Two bosons in a double well, in one dimension

Two bosons (ħ = m = 1) move in the continuum on the whole line, in the potential v(x) = −4 exp(−(x + 1)²) − 4 exp(−(x − 1)²). They have the softened dipolar repulsion w(r) = 1/(r² + 0.5625)^(3/2). E is the lowest level, and E′ the second level.

Bounds, including those on v, orbital energies and Onsager's cost, are rounded outwards (lower ones down, upper ones up). Gaps come from the printed numbers.

Cutting the line at ±6 with Neumann conditions can only lower E, and v ≥ −0.001 outside. With one or two particles out there, their repulsion dropped and the rest bounded as below, the energy is at least −3.293 − 0.001 = −3.294 or −2 × 0.001 = −0.002. So a lower bound for |x| < 6 holds on the whole line, up to −3.294.

Inside the cuts, orbitals 1 to 4 have energies of at least −3.293, −2.709, −1.282, −0.314. Dropping w gives E ≥ −2 × 3.293 = −6.586.

Onsager: w is positive definite, so the two particles with countercharges 0.7 and 0.7 at −1 and 1 have energy ≥ 0, self-terms included. In place of their repulsion, v gains 0.7w(|x + 1|) + 0.7w(|x − 1|), at a cost of ½(2 + 0.7² + 0.7²)w(0) + 0.49w(2) ≤ 3.583. The new levels inside the cuts give E ≥ −2 × 2.113 − 3.583 = −7.809, worse than dropping w.

A preliminary trial state gives E ≤ −5.95. Bazley's inequality w ≥ P[P(w + c)⁻¹P]⁻¹P − c holds for any projection P and shift c > 0. If P keeps the orbital products with energy under the cutoff −5.95 + c, all others stay at or above −5.95, and a finite matrix gives the bound. For the orbitals (1,1) alone, ⟨w⟩ ≈ 0.918 would become 1/0.60917 − 1 ≈ 0.642 at c = 1. The cutoff −4.95 keeps (1,1), (1,2) and (2,2), where 1/(w + 1) ≈ [[0.609, 0, −0.170], [0, 0.493, 0], [−0.170, 0, 0.670]]. From unrounded entries and orbital energies, H becomes [[−5.819, 0, 0.449], [0, −4.975, 0], [0.449, 0, −4.811]], which gives −5.990. The best trial state's main configurations in the first eight orbitals have these uncertified weights.
orbitals | energy | in that matrix's lowest state | in the best trial state
(1,1) | −2 × 3.293 = −6.586 | 0.8733 | 0.8309
(2,2) | −2 × 2.709 = −5.418 | 0.1267 | 0.1429
(1,3) | −3.293 − 1.282 = −4.575 | left out | 0.0233
(3,3) | −2 × 1.282 = −2.564 | left out | 0.0015
(2,4) | −2.709 − 0.314 = −3.023 | left out | 0.0008
all others | – | under 0.0005 | 0.0006

Rayleigh–Ritz with walls at ±6 gives upper bounds, and gaps are relative to w's effect, 0.628.
c | cutoff | Neumann states | lower | upper | gap | time
1 | −4.95 | 3 | −5.99 | −5.88 | 18% | 30 ms
3 | −2.95 | 9 | −5.962 | −5.948 | 2.2% | 30 ms
5 | −0.95 | 22 | −5.9590 | −5.9556 | 0.54% | 40 ms
10 | 4.05 | 85 | −5.95808 | −5.95767 | 0.065% | 50 ms
30 | 24.05 | 326 | −5.9579685 | −5.9579620 | 0.0010% | 0.11 s
So −5.9579685 ≤ E ≤ −5.9579620. Removing one particle leaves one particle in [−3.29289, −3.29288], costing 2.6650720 to 2.6650885.

The same method encloses the other states.
state | bound without w (inside the cuts) | main orbitals and weight | lower | upper | minus E
second level | −6.002 | (1,2), 92% | −4.889884 | −4.889851 | [1.0680780, 1.0681175]
third level | −5.418 | (2,2), 76% | −4.558575 | −4.558535 | [1.3993870, 1.3994335]

Other repulsions give:
w | E | E′ − E
0.1/(r² + 0.5625)^(3/2) | [−6.49721, −6.49720] | [0.62341, 0.62344]
0.25/(r² + 0.5625)^(3/2) | [−6.37649, −6.37648] | [0.68850, 0.68853]
0.5/(r² + 0.5625)^(3/2) | [−6.20606, −6.20604] | [0.80996, 0.81001]
1.5/(r² + 0.5625)^(3/2) | [−5.78838, −5.78837] | [1.28763, 1.28768]